A one-dimensional mixture of three Bose gases with contact repulsion

Spinless particles fill an infinite line, with ħ = 1, total density 1 and pair potentials λc δ(x − x′). We bound the ground-state energy per particle, E, at λ = 0.05, 0.2, 1 and 2.

Species | Density | Mass | c with A | c with B | c with C
A (boson) | 0.1 | 1 | 4 | 1 | 4
B (boson) | 0.2 | 4 | 1 | 6 | 1
C (boson) | 0.7 | 1.25 | 4 | 1 | 5

Bounds on E and e(γ) are rounded outwards (lower ones down, upper ones up). Gaps come from the printed numbers.

A Lieb–Liniger gas of density n, inverse mass μ and coupling g has the energy density μn³e(γ)/2, with γ = g/(μn). Here e rises from γ at weak coupling to π²/3, and is enclosed from its integral equation, at the unrounded γ. The lowest state of any symmetry is bosonic, so this is a lower bound for any set of species that share μ and g. Split H into such pieces, where the μ's of those that hold a species add to at most its 1/mass, and the g's of those that hold a pair to at most its λc. The pieces' energies add to a lower bound.

λ | Piece | n | μ | g | γ | e(γ) ≥ | Energy
0.05 | ABC | 1 | 0.15 | 0.05 | 0.333 | 0.2588 | 0.019410
0.05 | AC | 0.8 | 0.51 | 0.15 | 0.368 | 0.2817 | 0.036779
0.05 | B | 0.2 | 0.1 | 0.25 | 12.5 | 2.461 | 0.000984
0.05 | C | 0.7 | 0.14 | 0.05 | 0.510 | 0.3722 | 0.008937
So E ≥ 0.06611.
0.2 | ABC | 1 | 0.18 | 0.2 | 1.11 | 0.69236 | 0.06231
0.2 | AC | 0.8 | 0.49 | 0.6 | 1.53 | 0.87468 | 0.10972
0.2 | B | 0.2 | 0.07 | 1 | 71.4 | 3.1132 | 0.00087
0.2 | C | 0.7 | 0.13 | 0.2 | 2.20 | 1.1169 | 0.02490
So E ≥ 0.1978.
1 | ABC | 1 | 0.249 | 1 | 4.02 | 1.587 | 0.1976
1 | AC | 0.8 | 0.47 | 3 | 7.98 | 2.144 | 0.2580
1 | B | 0.2 | 0.001 | 5 | 25000 | 3.288 | 0.00001
1 | C | 0.7 | 0.081 | 1 | 17.6 | 2.661 | 0.0370
So E ≥ 0.492.
2 | ABC | 1 | 0.25 | 2 | 8.00 | 2.146 | 0.2683
2 | AC | 0.8 | 0.51 | 6 | 14.7 | 2.560 | 0.3342
2 | C | 0.7 | 0.04 | 2 | 71.4 | 3.113 | 0.0214
So E ≥ 0.623. Unused coupling: BB 10.

From above, a group of species shares one Lieb–Liniger wavefunction, with μ averaged over its particles and g over its pairs. Groups that overlap are independent, and add the mean field λc n n′ for each two of their species.

λ | Group | n | μ | g | γ | e(γ) ≤ | Energy
0.05 | AC | 0.8 | 0.825 | 61/256 | 0.361 | 0.27735 | 0.058576
0.05 | B | 0.2 | 0.25 | 0.3 | 6.00 | 1.9186 | 0.001919
Mean field adds 0.008000, so E ≤ 0.06850.
0.2 | AC | 0.8 | 0.825 | 61/64 | 1.44 | 0.8394 | 0.17728
0.2 | B | 0.2 | 0.25 | 1.2 | 24.0 | 2.807 | 0.00281
Mean field adds 0.03200, so E ≤ 0.2121.
1 | AC | 0.8 | 0.825 | 305/64 | 7.22 | 2.067 | 0.4366
1 | B | 0.2 | 0.25 | 6 | 120 | 3.183 | 0.0032
Mean field adds 0.1600, so E ≤ 0.600.
2 | ABC | 1 | 0.71 | 7.22 | 10.2 | 2.323 | 0.8247
So E ≤ 0.825.

Method | λ = 0.05 | λ = 0.2 | λ = 1 | λ = 2
E ≥, pieces of one species (0.02 s per λ) | 0.04808 | 0.1374 | 0.310 | 0.370
E ≥, pieces of up to two species (0.05 s) | 0.06525 | 0.1938 | 0.468 | 0.579
E ≥, pieces of up to three species (0.07 s) | 0.06611 | 0.1978 | 0.492 | 0.623
E ≤, all independent | 0.07009 | 0.2255 | 0.751 | 1.251
E ≤, one group | 0.07242 | 0.2299 | 0.633 | 0.825
E ≤, all apart | 0.09499 | 0.2817 | 0.686 | 0.849
E ≤, best grouping | 0.06850 | 0.2121 | 0.600 | 0.825
best gap/upper bound | 3.5% | 6.7% | 18% | 24%